The ground-state spin of Mn₆ as a doubly bridged pair of triangles

All 6 sites are Mn²⁺ (s = 5/2). H = Σ J Sᵢ·Sⱼ over 8 bonds (model values, cm⁻¹):
J = 4 on 2–5, 3–4
J = 3 on 1–2, 1–3, 2–3, 4–5, 4–6, 5–6
Without diagonalizing, which total spin from 0 to 15 has the least energy E(S)? M is the total Sᶻ.

Bounds are rounded outwards (lower ones down, upper ones up). Differences and the percentage come from the printed bounds.

Lieb–Mattis fails on the loop 1–2–3–1, with its 3 antiferromagnetic bonds. A best collinear state turns 2, 4 down and frustrates 1–3, 5–6, for an energy −162.5 + 2×37.5 = −87.5 and |M| = 5. Others tie with it at |M| = 0.

S(A) sums the spins on the sites A, and a ⊗ b → c gives the sizes of two spins and of their sum. In a coupled state Sᵢ acts as gᵢS(A) (projection theorem), with g = 1 at first. Joining A to B adds the energy K times the product S(A)·S(B), where K = Σ J gᵢgⱼ over the bonds between them:
  Align S(3,6) to 5: g = 1/2.
  S(3,6) with S₄, 5 ⊗ 5/2 → 5/2: product (8.75 − 30 − 8.75)/2 = −15, K = 4×(1/2) + 3×(1/2) = 3.5, energy −52.5; g scales by (30 − 15)/8.75 = 12/7 and −5/7.
  S₁ with S(3,4,6), 5/2 ⊗ 5/2 → 2: product (6 − 8.75 − 8.75)/2 = −5.75, K = 3×(6/7) = 18/7, energy −207/14; g scales by 1/2 and 1/2.
  S(1,3,4,6) with S₅, 2 ⊗ 5/2 → 9/2: product (24.75 − 6 − 8.75)/2 = 5, K = 3×(−5/14) + 3×(3/7) = 3/14, energy 15/14; g scales by (6 + 5)/24.75 = 4/9 and 5/9.
  S(1,3,4,5,6) with S₂, 9/2 ⊗ 5/2 → 2: product (6 − 24.75 − 8.75)/2 = −13.75, K = 3×(2/9) + 3×(4/21) + 4×(5/9) = 218/63, energy −5995/126.
So min E ≤ −52.5 − 207/14 + 15/14 − 5995/126 = −7169/63, with S = 2. A matrix-product state certifies E(0) ≤ −128.55. Any sector with a lower bound above that is out.

Split H − 7.5M into solvable pieces, whose minima add up to a lower bound. M′ is a piece's own M:
  4 S₂·S₅ is least at 5/2 ⊗ 5/2 → 0: 4×(−8.75) = −35; likewise S₃·S₄
  1.5 S(1,2,3)² − 7.5M′ is least at spin 3/2: 1.5×3.75 − 7.5×(3/2) = −5.625; likewise S(4,5,6)²
The pieces' fields total 7.5 on every site. Subtract the squares' s(s+1) terms, 78.75. The sum is −2×35 − 2×5.625 − 78.75 = −160, so at M = S, E(S) ≥ −160 + 7.5S. That reaches −128.55 at S ≈ 4.19, and excludes S ≥ 5.

A moment bound minimizes ⟨H⟩ requiring only ⟨O†O⟩ ≥ 0 for spin polynomials O of a given degree (at degree 3, scalars and vectors on connected sites), and that S² acts as S(S+1) in the moments used. Optimality adds two facts about a sector's lowest state: ⟨[H, Sᵢ·Sⱼ×Sₖ]⟩ = 0, and ⟨[O, [H, O]]⟩ ≥ 0 for O = Σ c Sᵢ·Sⱼ. Certified bounds on E(S) (costs are for S = 0), with a dash where one wasn't run:
S | multiplets | degree 1 (6 moments, <0.1 s) ≥ | degree 2 (45, <0.1 s) ≥ | + optimality (45, <0.1 s) ≥ | + degree 3 (157, 0.5 s) ≥ | trial ≤
0 | 111 | −148.76 | −131.06 | −130.28 | −128.61 | −128.55
1 | 315 | −147.26 | −129.60 | −128.88 | −127.27 | −127.06
2 | 475 | −144.26 | −126.64 | – | – | −113.79
3 | 575 | −139.76 | −122.15 | – | – | –
4 | 609 | −133.76 | −116.10 | – | – | –
The spins not listed are already excluded.

Degree 1 removes none; degree 2 removes S = 2, 3 and 4; optimality removes none; degree 3 removes S = 1. E(0) is enclosed to 0.06 cm⁻¹ (0.047% of 128.55). So the ground state has S = 0. The lowest level of another spin lies between −127.27 + 128.55 = 1.28 and −127.06 + 128.61 = 1.55 cm⁻¹ higher.

Uncertified, symmetrized ⟨Sᵢ·Sⱼ⟩ at S = 0 in the last relaxation (trial state in brackets), for one bond of each symmetry class: −4.30 (−4.29) on 1–2, −2.74 (−2.75) on 2–3, −7.57 (−7.57) on 2–5.